The best shape of cluster for the Kondo lattice model on the anisotropic triangular lattice at n = 1

Spin-½ electrons move on an infinite two-dimensional lattice. Each site i also has a localized spin ½, labelled i′. The bond vectors, in the lattice basis, are of two types:
  α (sides): (1,0), (0,1), with t = 1
  β (one diagonal): (1,1), with t = 0.5
Each site has six bonds.

  H = −Σ_bonds t T_ij + Σ_sites J_K S_i·S_i′,

with T_ij = Σ_σ (c†_iσ c_jσ + h.c.), n_i = n_i↑ + n_i↓ and S_i the spin at i. Here J_K = 1.5. There is n = 1 electron per site, and e is the ground-state energy per site.

Which of these clusters of five sites gives the highest lower bound on e? Sites are named by position, so 10 is the site at (1,0).
  (a) 01 10 11 12 21
  (b) 00 01 02 10 11
  (c) 00 01 11 12 22
  (d) 00 01 02 11 12

Bounds are rounded outwards (lower ones down, upper ones up). Gaps come from the printed numbers.

Averaging a ground state over the lattice's symmetries keeps its energy and gives equivalent terms equal means. So if a cluster operator h has the same total coefficient, for each type of term, as one cell of H − μ Σ n_i, then e − μ = ⟨h⟩, which is at least the lowest level λ of h over all sectors of particle number and Sᶻ. Each bound has its own best μ, and a cluster's means refer to a mixture of the lowest states of h with the right density. A cell has two α bonds and one β bond, so with the sites numbered as listed, equal weights are:
cluster | bonds | shape | weight of a bond (α, β) | of a site
(a) | α 13 23 34 35, β 14 25 | two triangles | 1/2, 1/2 | 1/5
(b) | α 12 14 23 25 45, β 15 | two triangles, one dangling site | 2/5, 1 | 1/5
(c) | α 12 23 34 45, β 13 24 35 | three triangles | 1/2, 1/3 | 1/5
(d) | α 12 23 24 35 45, β 14 25 | three triangles | 2/5, 1/2 | 1/5

Upper bounds come from trial states. Uncorrelated sites, filled at random so as to minimize just the on-site terms, have energy −1.125. A Fermi sea among frozen local spins (hardly any net spin) gives e ≤ −1.7612. Separate strips holding 11/15 of the bonds, in matrix-product states of bond dimension 120, give e ≤ −1.7856. A gap is the distance from a lower bound to −1.7856, relative to the energy −1.125 + 1.7856 = 0.6606 gained over the uncorrelated sites.

Each bound is at its best μ. N lists the particle numbers in one optimal mixture, with uncertified probabilities.
cluster | equal weights | optimized weights | gap | N | seconds
(a) | −2.8002 | −2.6494 | 131% | 5 | 2
(b) | −2.8032 | −2.5519 | 116% | 5 | 3
(c) | −2.9702 | −2.7947 | 153% | 5 | 2
(d) | −2.6223 | −2.4904 | 107% | 5 | 5

Cluster (d) is best either way. Reweighting helps (b) most, by 0.2513.

The weights of (c), at μ = 1.08, round to
  h = −0.64(T_12 + T_45)/2 − 1.36(T_23 + T_34)/2 − 0.28(T_13 + T_35)/2 − 0.22 T_24 + 1.13(S_2·S_2′ + S_4·S_4′)/2 + 0.37 S_3·S_3′ − 0.14(n_1 + n_5)/2 − 0.55(n_2 + n_4)/2 − 0.39 n_3.
With 0, 1, 2, … electrons the lowest levels are about 0.00, −1.72, −3.07, −3.64, −3.871, −3.875, −3.860, −3.79, −3.52, −2.94, −2.16. The proved minimum gives e ≥ −3.8747 + 1.08 = −2.7947.

The weights of (b), at μ = 0.75, round to
  h = −1.06(T_12 + T_25)/2 − 0.83(T_14 + T_45)/2 − 0.11 T_23 − 0.5 T_15 + 0.85(S_1·S_1′ + S_5·S_5′)/2 + 0.48 S_2·S_2′ + 0.17 S_4·S_4′ − 0.54(n_1 + n_5)/2 − 0.12 n_2 − 0.01 n_3 − 0.08 n_4.
The levels are about 0.00, −1.63, −2.94, −3.24, −3.283, −3.302, −3.304, −3.21, −2.85, −2.29, −1.50. The proved minimum gives e ≥ −3.3041 + 0.75 = −2.5541. A separate certificate, not shown, has less rounded coefficients, and its own minimum over all particle numbers gives −2.5519.

For (d), at μ = 0.43, h is the sum over rows of the coefficient times the average of the operators.
operators | equal share | mean at equal shares (uncertified) | optimized coefficient, rounded
T_ij on α bonds, total −2:
  T_12 | 1/5 | 1.34 | −0.28
  T_23 | 1/5 | 0.80 | −0.5
  T_24 | 1/5 | 0.74 | −0.56
  T_35 | 1/5 | 1.23 | −0.31
  T_45 | 1/5 | 0.89 | −0.35
T_ij on β bonds, total −0.5:
  T_14 | 1/2 | 0.59 | −0.08
  T_25 | 1/2 | 0.39 | −0.42
S_i·S_i′, total 1.5:
  S_1·S_1′ | 1/5 | −0.24 | 0.02
  S_2·S_2′ | 1/5 | −0.16 | 0.86
  S_3·S_3′ | 1/5 | −0.27 | 0.15
  S_4·S_4′ | 1/5 | −0.40 | 0.14
  S_5·S_5′ | 1/5 | −0.21 | 0.33
n_i, total −0.43:
  n_1 | 1/5 | 1.16 | 0.01
  n_2 | 1/5 | 0.86 | −0.2
  n_3 | 1/5 | 1.03 | −0.01
  n_4 | 1/5 | 0.96 | −0.08
  n_5 | 1/5 | 0.99 | −0.15
The levels are about 0.00, −1.60, −2.63, −2.80, −2.917, −2.921, −2.882, −2.75, −2.41, −1.90, −0.86. The proved minimum gives e ≥ −2.9206 + 0.43 = −2.4906. A separate certificate with less rounded coefficients gives −2.4904. Equal weights let ⟨T_12⟩ exceed ⟨T_24⟩ by 0.60, and the optimum brings both to about 0.91.

The gap 0.7048 of (d) splits among the terms of H by the difference of their uncertified means:
term | coefficient per site | mean in the bound | in the best trial state | part of the gap
T_ij on α bonds | −2 | 0.905 | 0.510 | 0.790
T_ij on β bonds | −0.5 | 0.576 | 0.161 | 0.208
S_i·S_i′ | 1.5 | −0.261 | −0.456 | −0.293

Two shapes can share H, each adding its own λ. Pairing (d) with (b) gains nothing at this precision. No other pair was tried.

Result: −2.4904 ≤ e ≤ −1.7856, a gap of 107%. The lower bound comes from the separate certificate for cluster (d). The best mean-field energy found, −1.7612, is too high by 0.0244 to 0.7292.

With J_K tripled, the optimized bounds become (a) −4.0019, (b) −4.0061, (c) −4.0497 and (d) −3.8834, so the lead is unchanged.